Two bosons and an impurity in a one-dimensional trap

Two identical bosons A of mass 6 and an atom B of mass 1 move on a continuous line, each in a harmonic trap with ħ = ω = 1. Pairs repel by gδ(x − x′), with g(AA) = 0.5 and g(AB) = 5. E is the lowest level of odd parity of the internal motion, without the centre of mass's ½.

Bounds are rounded outwards (lower ones down, upper ones up). Gaps come from the printed numbers.

In mass-scaled coordinates this is a plane oscillator, where a pair of reduced mass μ makes a δ line of strength γ = g√μ: 0.5√3 = 0.86603 for AA and 5√(6/7) = 4.6291 for AB. Each ordering fills a wedge of angle φ, with cos²φ = 3 × (6/7)/6² = 1/14 (74.50°) for AAB and cos²φ = (6/7) × (6/7)/1² = 36/49 (31.00°) for ABA. Free levels are 2, 4, 4, 6, 6, 6, 8, 8, …, and hard cores on all three pairs give 1 + 180°/74.50° in AAB, so 2 ≤ E ≤ 3.417.

In the free state with (1, 0) quanta along and across AA, √π V = 0.86603 + 2 × 4.6291 × 1/14 ≈ 1.527, so first order estimates 2 + 1.527/√π = 2.862.

Weinstein weakens each line by letting it act on only n Hermite modes. With G their free resolvent, each negative eigenvalue of 1/γ + G(ε) is a level lifted above ε. Take ε = 2.52 and the mode x exp(−x²/2), which leaves 1.02 for the motion across. On one line G = Γ(−0.26)/2Γ(0.24) = −0.6294. Between lines whose directions differ by θ, √π G = Σⱼ C(2j, j) 4⁻ʲ cos²ʲ⁻¹θ (cos²θ − 2j sin²θ)/(2j + 2 − ε):
AA and AB, θ = 74.50°: √(1/14) × [−1/0.52 − (25/28)/1.48 − (153/1568)/3.48 − (55/6272)/5.48 − 0.000733/7.48 + …], so the whole series gives G = −0.3854
AB and the other AB, θ = 180° − 31.00°: −√(36/49) × [−1/0.52 + (5/49)/1.48 − (216/2401)/3.48 − (2430/16807)/5.48 − 0.150/7.48 + …], so G = 0.9557.
On AA and the normalized sum of the AB modes (whose coupling to AA gains √2), 1/γ + G = [[1.1547 − 0.6294, −0.5450], [−0.5450, 0.2160 − 0.6294 + 0.9557]], with eigenvalues −0.011 and 1.08. Of one free level under 2.52, none can stay, so E ≥ 2.52. At 2.57, [[0.629, −0.514], [−0.514, 0.564]] lifts zero of one, too few.

Rayleigh–Ritz with polynomials in each wedge's polar coordinates gives upper bounds. Gaps are relative to the shift from 2, about 0.528.
n | trial functions | lower | upper | gap | time
1 | 4 | 2.525 | 2.601 | 14% | 40 ms
2 | 12 | 2.5277 | 2.5295 | 0.34% | 50 ms
4 | 40 | 2.52816 | 2.52827 | 0.021% | 60 ms
8 | 84 | 2.528237 | 2.528259 | 0.0042% | 0.10 s
16 | 180 | 2.5282533 | 2.5282578 | 0.00085% | 0.20 s
32 | 288 | 2.52825679 | 2.52825773 | 0.00018% | 0.58 s
So 2.52825679 ≤ E ≤ 2.52825773. Eight modes give 2.129 without AA (whose trial ⟨V⟩ is 0.288) and 2.355 without AB (whose trial ⟨V⟩ is 0.057).

The same methods enclose the other low levels of this symmetry.
level | free | bounds (lower at n = 8) | all cores hard
second | 4 | [4.463456, 4.463517] | 3 + 180°/74.50° ≈ 5.416 in AAB
third | 4 | [4.782105, 4.782108] | 1 + 360°/74.50° ≈ 5.832 in AAB
fourth | 6 | [6.42143, 6.42156] | 5 + 180°/74.50° ≈ 7.416 in AAB
fifth | 6 | [6.746827, 6.746836] | 3 + 360°/74.50° ≈ 7.832 in AAB
sixth | 6 | [7.077502, 7.077509] | 1 + 540°/74.50° ≈ 8.248 in AAB

Scaling all couplings:
g(AA), g(AB) | lower at n = 16 | upper
0.05, 0.5 | 2.0798721 | 2.0798723
0.25, 2.5 | 2.3210392 | 2.3210406
1, 10 | 2.7858502 | 2.7858586
5, 50 | 3.2441666 | 3.2441766